Bottom of the lowest band, from local energies, in a rectangular lattice with plane group pg

A particle in the infinite continuum has H = −∇² + V, where

V = −0.2 C₁ − 0.2 C₂ + 0.1 C₃
C₁ = cos x
C₂ = sin x cos y
C₃ = sin 2x sin y

The coordinates are the phases bᵢ·r of the cell's reciprocal basis, so ∇² = ∂x² + 2∂y², with energies in units of ħ²b₁²/2m. Reciprocal vectors G = (h, j) have integer entries, and |G|² = h² + 2j². Bound the least energy E₀, which is measured from V's mean.

Bounds are rounded outwards (lower ones down, upper ones up). Percentages come from the printed numbers.

Term by term V ≥ −(0.2×1 + 0.2×1 + 0.1×1) = −0.5, and subdividing the cell proves V ≥ v = −0.316. To improve on E₀ ≥ −0.316, write H = (∇ + ∇S)†·(∇ + ∇S) + ε, with S real and periodic. Here ε = V + ∇²S − |∇S|² is the local energy of exp(−S). The first term is nonnegative and annihilates exp(−S), so min ε ≤ E₀ ≤ max ε (Barta).

Build S from C₁, C₂ and C₃. Each symmetrized wave C below has −∇²C = tC, so its coefficient in ∇Cᵢ·∇Cⱼ is that in CᵢCⱼ times (tᵢ + tⱼ − t)/2.

wave | t | size at most
C₁ | 1 | 1
C₂ | 3 | 1
C₃ | 6 | 1
C₄ = sin x sin y | 3 | 1
C₅ = cos 2x | 4 | 1
C₆ = sin 2x cos y | 6 | 1
C₇ = cos 2y | 8 | 1
C₈ = cos x sin 2y | 9 | 1
C₉ = sin 3x sin y | 11 | 1
C₁₀ = cos 2x cos 2y | 12 | 1
C₁₁ = cos 4x | 16 | 1
C₁₂ = cos 3x sin 2y | 17 | 1
C₁₃ = cos 4x cos 2y | 24 | 1

C₁² = 1/2 + (1/2) C₅, so |∇C₁|² = 1/2 − (1/2) C₅
C₁C₂ = (1/2) C₆, so ∇C₁·∇C₂ = −(1/2) C₆
C₁C₃ = (1/2) C₄ + (1/2) C₉, so ∇C₁·∇C₃ = C₄ − C₉
C₂² = 1/4 − (1/4) C₅ + (1/4) C₇ − (1/4) C₁₀, so |∇C₂|² = 3/4 − (1/4) C₅ − (1/4) C₇ + (3/4) C₁₀
C₂C₃ = (1/4) C₈ − (1/4) C₁₂, so ∇C₂·∇C₃ = C₁₂
C₃² = 1/4 − (1/4) C₇ − (1/4) C₁₁ + (1/4) C₁₃, so |∇C₃|² = 3/2 − (1/2) C₇ + (1/2) C₁₁ − (3/2) C₁₃

For S = s₁C₁ + s₂C₂ + s₃C₃, ε has mean −0.5 s₁² − 0.75 s₂² − 1.5 s₃², and its terms include C₁ times −0.2 − s₁, C₂ times −0.2 − 3 s₂ and C₃ times 0.1 − 6 s₃.

The coefficients −0.2, −1/15 and 1/60 would make ∇²S cancel V. Tuned for a term-by-term estimate, S = −0.2 C₁ − 0.067 C₂ + 0.017 C₃ gives
ε = −0.02380025 + 0.001 C₂ − 0.002 C₃ + 0.0068 C₄ + 0.02112225 C₅ + 0.0134 C₆ + 0.00126675 C₇ − 0.0068 C₉ − 0.00336675 C₁₀ − 0.0001445 C₁₁ + 0.002278 C₁₂ + 0.0004335 C₁₃.
The waves add up to at most 0.05862 in size, so E₀ ≥ −0.0825.

Tuned for the true minimum, S = −0.16 C₁ − 0.063 C₂ + 0.017 C₃ gives
ε = −0.01621025 − 0.04 C₁ − 0.011 C₂ − 0.002 C₃ + 0.00544 C₄ + 0.01379225 C₅ + 0.01008 C₆ + 0.00113675 C₇ − 0.00544 C₉ − 0.00297675 C₁₀ − 0.0001445 C₁₁ + 0.002142 C₁₂ + 0.0004335 C₁₃.
At (π/2, 3π/2), ε ≈ −0.0456, and subdivision proves −0.0508 ≤ ε ≤ 0.042 everywhere.

Since min ε is concave in S, it can be maximized numerically, and then proved by subdivision. The listed waves join S in order of their terms' sizes in the last ε above. The shortfall is measured from the upper end of −0.023343 ≤ E₀ ≤ −0.023342, which Ritz's method and a Schur complement give in 422 fully symmetric functions (the ground state is positive, so it has that symmetry).

waves in S | rounded coefficients of C₁, C₂, C₃ | E₀ ≥ | relative shortfall | time
C₁, C₂ and C₃ | −0.16, −0.063, 0.017 | −0.0502 | 115% | 36 ms
+ C₅, C₆ | −0.20, −0.066, 0.016 | −0.0346 | 48% | 49 ms
+ C₄, C₉, C₁₀ | −0.20, −0.066, 0.016 | −0.0278 | 19% | 59 ms
+ C₇, C₈, C₁₁, C₁₂, C₁₃ | −0.20, −0.067, 0.017 | −0.0253 | 8.4% | 53 ms
+ 13 more from the previous row's ε | −0.20, −0.066, 0.016 | −0.02425 | 3.9% | 0.2 s

The dual of the first row minimizes the energy over densities subject only to the uncertainty relation ⟨−∇²⟩ ≥ (1/4) ⟨C₁⟩²/⟨1/2 − (1/2) C₅⟩ and those for other mixtures of C₁, C₂ and C₃. These means are uncertified:

mean of | relaxed density | ground state
C₁ | 0.32 | 0.19
C₂ | 0.069 | 0.033
C₃ | −0.097 | −0.008
−∇² | 0.038 | 0.023

Second-order perturbation theory gives −0.2²×(1/2)/1 − 0.2²×(1/4)/3 − 0.1²×(1/4)/6 ≈ −0.02375, which is provably too low, by about 1.7% of |E₀|.